Rabi model: which of two sectors lies lower

A doublet (σz = ±1, σ₊ = σ₋† = |↑⟩⟨↓|) couples to an untruncated oscillator a. In units of a's quantum,
H = a†a + 0.25σz + (a + a†)(σ₊ + σ₋).
E₁ is the lowest energy among the states that H connects to |0,↓⟩ (no quanta), and E₂ the same for |0,↑⟩. Enclose E₂ − E₁.

Bounds, which may include a small safety margin, are rounded outwards (lower ones down, upper ones up), and pivots are rounded down. Gaps come from the printed numbers.

First sector. aσ₊ annihilates |0,↓⟩, and a†σ₊ and a†σ₋ alternately generate |0,↓⟩, |1,↑⟩, |2,↓⟩, |3,↑⟩, |4,↓⟩, …. In this chain d(n) = ⟨n|H|n⟩ and β(n) = ⟨n−1|H|n⟩², counting sites from 0.
|2j,↓⟩: d(2j) = 2j − 0.25, β(2j) = 2j.
|2j+1,↑⟩: d(2j+1) = (2j+1) + 0.25 = 2j + 1.25, β(2j+1) = 2j+1.
Thus d = −0.25, 1.25, 1.75, 3.25, 3.75, 5.25, 5.75, 7.25, … and β = 0, 1, 2, 3, 4, 5, 6, 7, ….

Second sector. aσ₋ annihilates |0,↑⟩, and a†σ₋ and a†σ₊ alternately generate |0,↑⟩, |1,↓⟩, |2,↑⟩, |3,↓⟩, |4,↑⟩, ….
|2j,↑⟩: d(2j) = 2j + 0.25, β(2j) = 2j.
|2j+1,↓⟩: d(2j+1) = (2j+1) − 0.25 = 2j + 0.75, β(2j+1) = 2j+1.
Thus d = 0.25, 0.75, 2.25, 2.75, 4.25, 4.75, 6.25, 6.75, … and β = 0, 1, 2, 3, 4, 5, 6, 7, ….

In the first sector, ψ = (50, −40, 30, −16, 8, −3, 1) has Σψ² = 5330 and Σdψ² = −625 + 2000 + 1575 + 832 + 240 + 47.25 + 5.75 = 4075, and the links subtract 2(2000√1 + 1200√2 + 480√3 + 128√4 + 24√5 + 3√6) ≥ 9690.9, so ⟨H⟩ ≤ (4075 − 9690.9)/5330 ≤ −1.053. For any weight q > 0, a link can lower the energy by at most qψ(n)² + (β/q)ψ(n−1)², by a completed square. So H ≥ diag R, with R(n) = d(n) − q(n) − β(n+1)/q(n+1) and q(0) = 0. In the second sector, q(2j) = 0.8(2j) and q(2j+1) = 0.8(2j+1) give
R(2j) = 2j + 0.25 − 0.8(2j) − 1.25 = 0.4j − 1,
R(2j+1) = 2j + 0.75 − 0.8(2j+1) − 1.25 = 0.4j − 1.3.
Beyond site 6, R(n) ≥ R(7) = −0.1 ≥ x = −0.988, so there the pivots of H − x, eliminated inwards by p(n) = d(n) − x − β(n+1)/p(n+1), are at least q(n). From q(7) = 5.6, rounding down:
p(6): 7.238 − 7/5.6 → 5.988
p(5): 5.738 − 6/5.988 → 4.735
p(4): 5.238 − 5/4.735 → 4.182
p(3): 3.738 − 4/4.182 → 2.781
p(2): 3.238 − 3/2.781 → 2.159
p(1): 1.738 − 2/2.159 → 0.811
p(0): 1.238 − 1/0.811 → 0.004
All are positive, so E₂ ≥ −0.988 > −1.053 ≥ E₁.

Conversely, for E₂, ψ = (16, −20, 13, −8, 4, −2, 1) has Σψ² = 910 and Σdψ² = 64 + 300 + 380.25 + 176 + 68 + 19 + 6.25 = 1013.5, and the links subtract 2(320√1 + 260√2 + 104√3 + 32√4 + 8√5 + 2√6) ≥ 1909.23, so ⟨H⟩ ≤ (1013.5 − 1909.23)/910 ≤ −0.984. For E₁, q(2j) = 0.8(2j) and q(2j+1) = 0.8(2j+1) give
R(2j) = 2j − 0.25 − 0.8(2j) − 1.25 = 0.4j − 1.5,
R(2j+1) = 2j + 1.25 − 0.8(2j+1) − 1.25 = 0.4j − 0.8.
Beyond site 6, R(n) ≥ R(8) = 0.1 ≥ x = −1.055, and from q(7) = 5.6:
p(6): 6.805 − 7/5.6 → 5.555
p(5): 6.305 − 6/5.555 → 5.224
p(4): 4.805 − 5/5.224 → 3.847
p(3): 4.305 − 4/3.847 → 3.265
p(2): 2.805 − 3/3.265 → 1.886
p(1): 2.305 − 2/1.886 → 1.244
p(0): 0.805 − 1/1.244 → 0.001
Hence 0.065 ≤ E₂ − E₁ ≤ −0.984 + 1.055 = 0.071.

With more digits, and the two gaps' sum relative to the splitting of about 0.0680:
last site kept | E₁ | E₂ | both gaps/splitting | decided | time
1 | [−1.14, −0.74] | [−1.20, −0.53] | 16 | no | 6 ms
2 | [−1.13, −0.94] | [−1.03, −0.82] | 5.9 | no | 7 ms
4 | [−1.059, −1.045] | [−0.990, −0.973] | 0.46 | yes | 7 ms
7 | [−1.054138, −1.054077] | [−0.986116, −0.986018] | 0.0023 | yes | 7 ms
9 | [−1.05412465, −1.05412381] | [−0.9860906, −0.9860891] | 3.4e-5 | yes | 8 ms
So 0.0680332 ≤ E₂ − E₁ ≤ 0.0680356 from the last row, against 0.5 without the coupling. The last row's upper states have ⟨a†a⟩ ≈ 0.849 and ⟨σz⟩ ≈ −0.297, against ⟨a†a⟩ ≈ 1.11 and ⟨σz⟩ ≈ −0.022 (uncertified).

With the couplings scaled by λ:
λ | E₂ − E₁
0.25 | [0.429, 0.430]
0.5 | [0.290, 0.291]
0.75 | [0.158, 0.159]
1 | [0.0680, 0.0681]
1.25 | [0.0223, 0.0224]
1.5 | [0.00565, 0.00566]
2 | [0.000169, 0.000170]